Two atoms in a one-dimensional trap with a point barrier

Atoms A and B of masses 1 and 1 move on a continuous line, each in a harmonic trap with ħ = ω = 1, at whose centre sits a fixed point barrier C. Pairs repel by gδ(x − x′), with g(AB) = 5, g(AC) = 3 and g(BC) = 2. E is the third level of odd parity.

Bounds are rounded outwards (lower ones down, upper ones up). Gaps come from the printed numbers.

In mass-scaled coordinates this is a plane oscillator, where a pair of reduced mass μ makes a δ line of strength γ = g√μ: 5√(1/2) = 3.5355 for AB, 3√1 = 3.0000 for AC and 2√1 = 2.0000 for BC. Each ordering fills a wedge of angle φ, with cos²φ = (1/2) × 1/1² = 1/2 (45.00°) for BAC, cos²φ = (1/2) × 1/1² = 1/2 (45.00°) for ABC and φ = 90° for ACB. Free levels are 2, 2, 4, 4, 4, 4, 6, 6, …, and hard cores on all three pairs give 1 + 180°/45.00° in ABC, so 4 ≤ E ≤ 5.

Weinstein weakens each line by letting it act on only n Hermite modes. With G their free resolvent, each negative eigenvalue of 1/γ + G(ε) is a level lifted above ε. One mode for each line lifts this level by less than 0.01.

Rayleigh–Ritz with polynomials in each wedge's polar coordinates gives upper bounds. Gaps are relative to the shift from 4, about 0.499.
n | trial functions | lower | upper | gap | time
1 | hard cores | 4.00 | 5.00 | 200% | 0.13 s
2 | 18 | 4.49 | 4.84 | 70% | 0.13 s
4 | 60 | 4.49920 | 4.49959 | 0.078% | 0.16 s
8 | 126 | 4.4992174 | 4.4992213 | 0.00078% | 0.24 s
16 | 270 | 4.49921963 | 4.49922023 | 0.00012% | 0.48 s
So 4.49921963 ≤ E ≤ 4.49922023. Eight modes give 4.437 without AB (whose trial ⟨V⟩ is 0.008), 4.162 without AC (whose trial ⟨V⟩ is 0.153) and 4.183 without BC (whose trial ⟨V⟩ is 0.142).

The same methods enclose the other low levels of this symmetry.
level | free | bounds (lower at n = 8) | all cores hard
lowest | 2 | [2.633489, 2.633492] | 1 + 180°/90.00° ≈ 3.000 in ACB
second | 2 | [3.744211, 3.744298] | 1 + 180°/45.00° ≈ 5.000 in BAC
fourth | 4 | [4.632730, 4.632735] | 3 + 180°/90.00° ≈ 5.000 in ACB
fifth | 4 | [4.758035, 4.758037] | 1 + 360°/90.00° ≈ 5.000 in ACB
sixth | 4 | [5.62190, 5.62232] | 3 + 180°/45.00° ≈ 7.000 in BAC

Scaling all couplings:
g(AB), g(AC), g(BC) | lower at n = 16 | upper
0.5, 0.3, 0.2 | 4.0681702 | 4.0681703
2.5, 1.5, 1 | 4.3029948 | 4.3029951
10, 6, 4 | 4.6959708 | 4.6959720
50, 30, 20 | 4.9318405 | 4.9318411